Bounds along a uniform stretch of BeHe₂⁶⁺ (isosceles triangle with apex angle 90°)

Two electrons move in the continuum around fixed nuclei: He(1) and He(2) are each a distance R from Be, at an angle of 90°. In atomic units Ĥ = h₁ + h₂ + 1/r₁₂ + 18.8284…/R, with h = −∇²/2 − 2/r_He(1) − 4/r_Be − 2/r_He(2), and the last term of Ĥ is the Coulomb energy among the centres. The point group is C2v, with He(1) at (0, 0.71, −0.35)R, Be at (0, 0, 0.35)R and He(2) at (0, −0.71, −0.35)R. Enclose the lowest singlet and triplet at R = 0.6, 1 and 1.5, and the two-electron levels between those sizes.

Bounds are rounded outwards (lower ones down, upper ones up), with a²L rounded down and the tangents' coefficients up. Gaps come from the printed numbers.

Certified lower bounds on the lowest few levels of h are:

R | 1a₁ | 2a₁ | 1b₂ | 1b₁
0.6 | −14.886 | −7.799 | −7.894 | −6.245
1 | −12.084 | −7.029 | −6.744 | −5.243
1.5 | −10.686 | −5.880 | −5.597 | −4.427

The electrons' repulsion is positive, so filling those levels gives a lower bound, called bare. Bazley's bound restores part of the repulsion, by the Cauchy–Schwarz inequality 1/r₁₂ ≥ (Q r₁₂ Q)⁻¹ on a set Q of orbital pairs. Correlated Gaussians give the upper bound. If that lies below Bazley's bound ρ on the next level of the same symmetry (or a later one, if several are treated together), their residual, weighted by the inverse kinetic energy, gives a third lower bound (Temple and Lehmann). The lowest singlet has no node and so is totally symmetric, while for other spins the lower bounds are taken over every symmetry and Gaussians are tried in the likeliest. The leading configurations' weights are uncertified. These first tables omit the Coulomb energy among the centres, and give in brackets the gap to the upper bound as a share of the trial function's mean electron repulsion W.

R | lowest singlet found | W | bare | Bazley | ρ | best enclosure
0.6 | ¹A₁ (1a₁)² 98% | 2.276 | −29.772 | −27.532 (7.1%) | −21.009 | [−27.3693225, −27.3693090] (0.00059%)
1 | ¹A₁ (1a₁)² 97% | 2.119 | −24.168 | −22.094 (10%) | −17.893 | [−21.8814521, −21.8814356] (0.00078%)
1.5 | ¹A₁ (1a₁)² 98% | 2.163 | −21.372 | −19.252 (9.8%) | −15.699 | [−19.0402532, −19.0402134] (0.0018%)

R | lowest triplet found | W | bare | Bazley | ρ | best enclosure
0.6 | ³B₂ 1a₁ 1b₂ over 99% | 1.258 | −22.780 | −21.510 (1.6%) | −17.805 | [−21.4900623, −21.4899711] (0.0072%)
1 | ³A₁ 1a₁ 2a₁ over 99% | 0.990 | −19.113 | −18.128 (3.3%) | −15.786 | [−18.095342, −18.095222] (0.012%)
1.5 | ³A₁ 1a₁ 2a₁ 99% | 0.753 | −16.566 | −15.795 (1.5%) | −13.879 | [−15.783571, −15.783469] (0.014%)

The other symmetries are above −21.393266 at R = 0.6 and above −17.8177590 at 1, so ³B₂ and ³A₁ cross between those sizes.

R | triplet − singlet with Bazley's bounds | with the best
0.6 | [5.8593090, 6.0420289] | [5.8792467, 5.8793514]
1 | [3.7534356, 3.998778] | [3.7860936, 3.7862301]
1.5 | [3.2452134, 3.468531] | [3.2566424, 3.2567842]

Scaling lengths by R turns R²Ĥ into a kinetic energy plus R times a fixed potential, so for the total energy R²E is concave. At each size a, adding the centres' unrounded energy gives totals L ≤ E ≤ U. Chords of a²L bound R²E from below, and the trial function, of kinetic energy T, gives the tangent a²T + a(U − T)R from above. U is raised by 0.0001, which covers the rounding of T for R ≥ a/2.

a | singlet [L, U] | T | a²L | tangent | halfway to the next size
0.6 | [4.0113, 4.0116] | 14.6851 | 1.4440 | 5.2867 − 6.4041R | E(0.8) ∈ [−1.3, 0.3]
1 | [−3.0531, −3.0529] | 13.2563 | −3.0531 | 13.2563 − 16.3092R | E(1.25) ∈ [−5.7, −4.5]
1.5 | [−6.4880, −6.4878] | 13.4865 | −14.5980 | 30.3447 − 29.9614R | —

a | triplet [L, U] | T | a²L | tangent | halfway to the next size
0.6 | [9.8906, 9.8909] | 13.7044 | 3.5606 | 4.9336 − 2.2881R | E(0.8) ∈ [3.3, 4.7]
1 | [0.7330, 0.7334] | 12.0353 | 0.7330 | 12.0353 − 11.3019R | E(1.25) ∈ [−2.10, −1.35]
1.5 | [−3.2313, −3.2310] | 10.5054 | −7.2705 | 23.6372 − 20.6046R | —